Certifying the spin gap of a C₁₄H₁₄ hydrocarbon with one hexagon in the Pariser–Parr–Pople model

The molecule is C₁₄H₁₄, with the SMILES C=CC(=C)C(=C)c1ccc(C=C)cc1. Its 14 carbons, numbered in that order, have one π orbital each, and the 14 bonds are 1–2–3–4, 5–6, 7–8–9–10–11–12, 13–14, 3–5, 5–7, 7–14 and 10–13. The Hamiltonian is H = −Σ tᵢⱼhᵢⱼ + U Σ nᵢ↑nᵢ↓ + Σ Vᵢⱼ(nᵢ − 1)(nⱼ − 1), where hᵢⱼ = Σσ (c†ᵢσ cⱼσ + h.c.) hops along a bond. The hopping tᵢⱼ is 2.6 eV on 1–2, 3–4, 5–6 and 11–12, 2.2 eV on 2–3, 3–5, 5–7 and 10–11, and 2.4 eV on the other bonds, with U = 8 eV. The geometry is idealized as flat, with bonds of 1.4 Å, regular rings, radial bonds from the rings and 120° angles in the chains; 1–2–3–5, 2–3–5–7, 3–5–7–8 and 13–10–11–12 are trans. The last sum has each pair of atoms once. At r Å apart, Vᵢⱼ is the screened form U/(2√(1 + 0.6117r²)) rounded to 0.01 eV, which at the shortest distances gives 2.70 eV at 1.40 Å, 1.87 eV at 2.42 Å and 1.66 eV at 2.80 Å.

For 14 π electrons in this finite lattice model, E(M) is the lowest energy with Sᶻ = M, that is, with total spin at least M. Is the ground state a singlet, and by what margin?

Bounds are rounded outwards (lower ones down, upper ones up). Gaps and percentages come from the rounded numbers.

The Hückel levels are ±5.412, ±4.654, ±3.596, ±2.575, ±2.400, ±1.728 and ±1.307 eV, so 14 free electrons close a shell below a gap of 2.614 eV. Atom by atom, the frontier orbitals are (0.25, 0.13, −0.22, −0.44, 0.26, 0.52, −0.24, −0.19, 0.14, 0.26, −0.15, −0.30, 0.14, −0.19) at −1.307 eV and (0.25, −0.13, −0.22, 0.44, −0.26, 0.52, −0.24, 0.19, 0.14, −0.26, −0.15, 0.30, 0.14, 0.19) at 1.307 eV. Atoms 1, 3, 6, 7, 9, 11 and 13 form one sublattice, against seven in the other, so Ovchinnikov's rule suggests S = 0.

Free electrons have −43.34 eV at M = 0 and −40.73 eV at M = 1. With the interaction, matrix-product states of bond dimension 200 give E(0) ≤ −27.770 eV and E(1) ≤ −25.827 eV.

The trial states suggest Δ = E(1) − E(0) ≈ 1.943 eV, but a positive lower bound on Δ needs a lower bound on E(1) above −27.770 eV. We minimize ⟨H⟩ over moments for which ⟨A†B⟩ is a positive semidefinite matrix, and verify the dual solution in interval arithmetic. The sector enters as ⟨A†Z⟩ = 0 for Z = Σnᵢ − 14 and, for M = 1, the total Sᶻ − 1. Moments are averaged over particle–hole conjugation. Rung 0 draws A and B from 1, cᵢσ, nᵢ, nᵢ↑nᵢ↓, cᵢ↑cᵢ↓ and the spins Sᵢ, and each later rung adds a family, all together with adjoints, spin-rotated images and i ↔ j.

rung | added | moments | seconds | E(0) ≥ | E(1) ≥ | Δ ≥ | Δ ≤
0 | – | 427 and 756 | 0.7 | −43.342 | −40.729 | −12.959 | 17.515
1 | nᵢ↓cᵢ↑ on the 14 atoms | 560 and 1029 | 1.3 | −30.364 | −29.200 | −1.430 | 4.537
2 | c†ᵢσ cⱼσ′ and cᵢσ cⱼσ′ on the 14 bonds | 1220 and 2598 | 16 | −29.130 | −27.661 | 0.109 | 3.303
3 | Sᶻᵢcⱼ↑ + S⁻ᵢcⱼ↓ on the 14 bonds | 1702 and 3562 | 32 | −28.393 | −26.887 | 0.883 | 2.566

Rung 2 is the first to prove Δ > 0, and the last bracket is 87% as wide as the expected gap. So the ground state is a singlet, as the sublattice count suggested, and these bounds put every other spin at least 0.883 eV higher. The differences of each rung's two lower bounds, 1.164, 1.469 and 1.506 eV from rung 1 on, are only estimates. At rung 1, a rotation-invariant mixture with only ⟨S²⟩ ≥ 2 has 560 moments and gives E(1) ≥ −30.364 eV, a loss of 1.164 eV.

Some uncertified moments at rung 3, beside the trial states', are:

moment | M = 0, optimum | M = 0, trial | M = 1, optimum | M = 1, trial
⟨Sᶻ₁⟩ | 0.000 | 0.000 | 0.099 | 0.111
⟨Sᶻ₂⟩ | 0.000 | 0.000 | 0.015 | 0.006
⟨Sᶻ₃⟩ | 0.000 | 0.000 | 0.044 | 0.063
⟨Sᶻ₄⟩ | 0.000 | 0.000 | 0.225 | 0.296
⟨Sᶻ₅⟩ | 0.000 | 0.000 | 0.032 | 0.055
⟨Sᶻ₆⟩ | 0.000 | 0.000 | 0.248 | 0.297
⟨Sᶻ₇⟩ | 0.000 | 0.000 | 0.053 | 0.020
⟨Sᶻ₈⟩ | 0.000 | 0.000 | 0.037 | 0.034
⟨h₁₂⟩ | 1.670 | 1.689 | 1.485 | 1.494
⟨h₂₃⟩ | 0.676 | 0.635 | 0.846 | 0.828
⟨h₃₄⟩ | 1.562 | 1.599 | 1.153 | 0.993
⟨h₃₅⟩ | 0.659 | 0.606 | 0.879 | 0.953
⟨h₅₆⟩ | 1.553 | 1.607 | 1.146 | 1.017
⟨h₅₇⟩ | 0.684 | 0.609 | 0.846 | 0.792
⟨h₇₈⟩ | 1.153 | 1.177 | 1.042 | 1.071
⟨h₇,₁₄⟩ | 1.152 | 1.175 | 1.041 | 1.071